Temple and Schur bounds for Fe₄ as a triangle with a dangling site

Sites 1, 2, 4 are Fe³⁺ (s = 5/2); site 3 is Fe²⁺ (s = 2). H = Σ J Sᵢ·Sⱼ over 4 bonds (model values, cm⁻¹):
J = 55 on 1–2
J = 22 on 3–4
J = 10 on 2–3
J = 9 on 1–3
Bound E(S), the lowest energy of total spin S, and find the ground state's spin.

Bounds are rounded outwards (lower ones down, upper ones up), and the squared elements w and the terms of Schur's sum are rounded up. Errors and differences come from the printed numbers.

With S(…) summing spins, H is H₀ = 55 S₁·S₂ + 10 S(1,2,4)·S₃ plus V = −S₁·S₃ + 12 S₃·S₄. If S(1,2) and S(1,2,4) have spins a and b, H₀ has Kambe's levels ε = 27.5 a(a+1) − 5 b(b+1) + 5 S(S+1) − 511.25. Piece by piece,
  −S₁·S₃ ≥ −(5/2)×2 = −5
  12 S₃·S₄ ≥ −12×2×(5/2 + 1) = −84
So V ≥ −5 − 84 = −89.

By Weyl, a sector's nth level is at least its nth ε − 89; ρ is this bound for n = 2. Its first Kambe state has ⟨H⟩ = η ≥ E, where each bond of V adds J × projection factors × the dot product of the groups it joins. V's squared elements w to other states follow from 6j symbols, and only nonzero ones are listed. Temple gives E ≥ η − Σw/(ρ − η) if η < ρ. The Schur complement gives E ≥ L if L < ρ and Σ w/(ε − 89 − L) ≤ η − L.

S = 1/2, 10 multiplets: (a, b) = (0, 5/2) at ε = −551.25, (1, 5/2) at −496.25, (1, 3/2) at −471.25, (2, 5/2) at −386.25, …
  η = −551.25 + 0 + 12×(−7) = −635.25, and ρ = −585.25.
  To (1, 5/2) at −496.25: w < 16.334
  To (1, 3/2) at −471.25: w < 1.1667
  Temple: E ≥ −635.25 − 17.5007/50 ≥ −635.601.
  Schur: L = −635.59 works, as 16.334/50.34 + 1.1667/75.34 ≤ 0.32448 + 0.01549 = 0.33997 ≤ 0.34.

S = 3/2, 17 multiplets: (a, b) = (0, 5/2) at ε = −536.25, (1, 7/2) at −516.25, (1, 5/2) at −481.25, (1, 3/2) at −456.25, …
  η = −536.25 + 0 + 12×(−11/2) = −602.25, and ρ = −605.25.
  To (1, 7/2) at −516.25: w < 3.334
  To (1, 5/2) at −481.25: w < 10.09
  To (1, 3/2) at −456.25: w < 4.084
  Temple fails, as η ≥ ρ.
  Schur: L = −606.181 works, as 3.334/0.931 + 10.09/35.931 + 4.084/60.931 ≤ 3.5811 + 0.2809 + 0.0671 = 3.9291 ≤ 3.931.

Diagonalization certifies −635.50342 ≤ E(1/2) ≤ −635.50341. Errors from that upper end, relative to η − E ≈ −635.25 + 635.50341 = 0.25341, with Schur and Ritz keeping the lowest Kambe states exactly:
  Weyl: ≥ −640.25 (1873%)
  Temple: ≥ −635.601 (39%)
  1 state: ≥ −635.59 (34%), ≤ −635.25 (100%)
  2 states: ≥ −635.50396 (0.22%), ≤ −635.5003 (1.2%)
  3 states: ≥ −635.50347 (0.024%), ≤ −635.50320 (0.083%)
Second-order perturbation theory, −635.25 − 16.334/55 − 1.1667/80 ≈ −635.562, is too low by 23% of η − E.

For other spins Weyl gives E(5/2) ≥ −600.25 from (0, 5/2), E(7/2) ≥ −565.25 from (0, 5/2), E(9/2) ≥ −520.25 from (0, 5/2), and no less for the rest. So S = 1/2 is lowest, by between −606.181 + 635.50341 = 29.32241 and −602.25 + 635.50342 = 33.25342 cm⁻¹.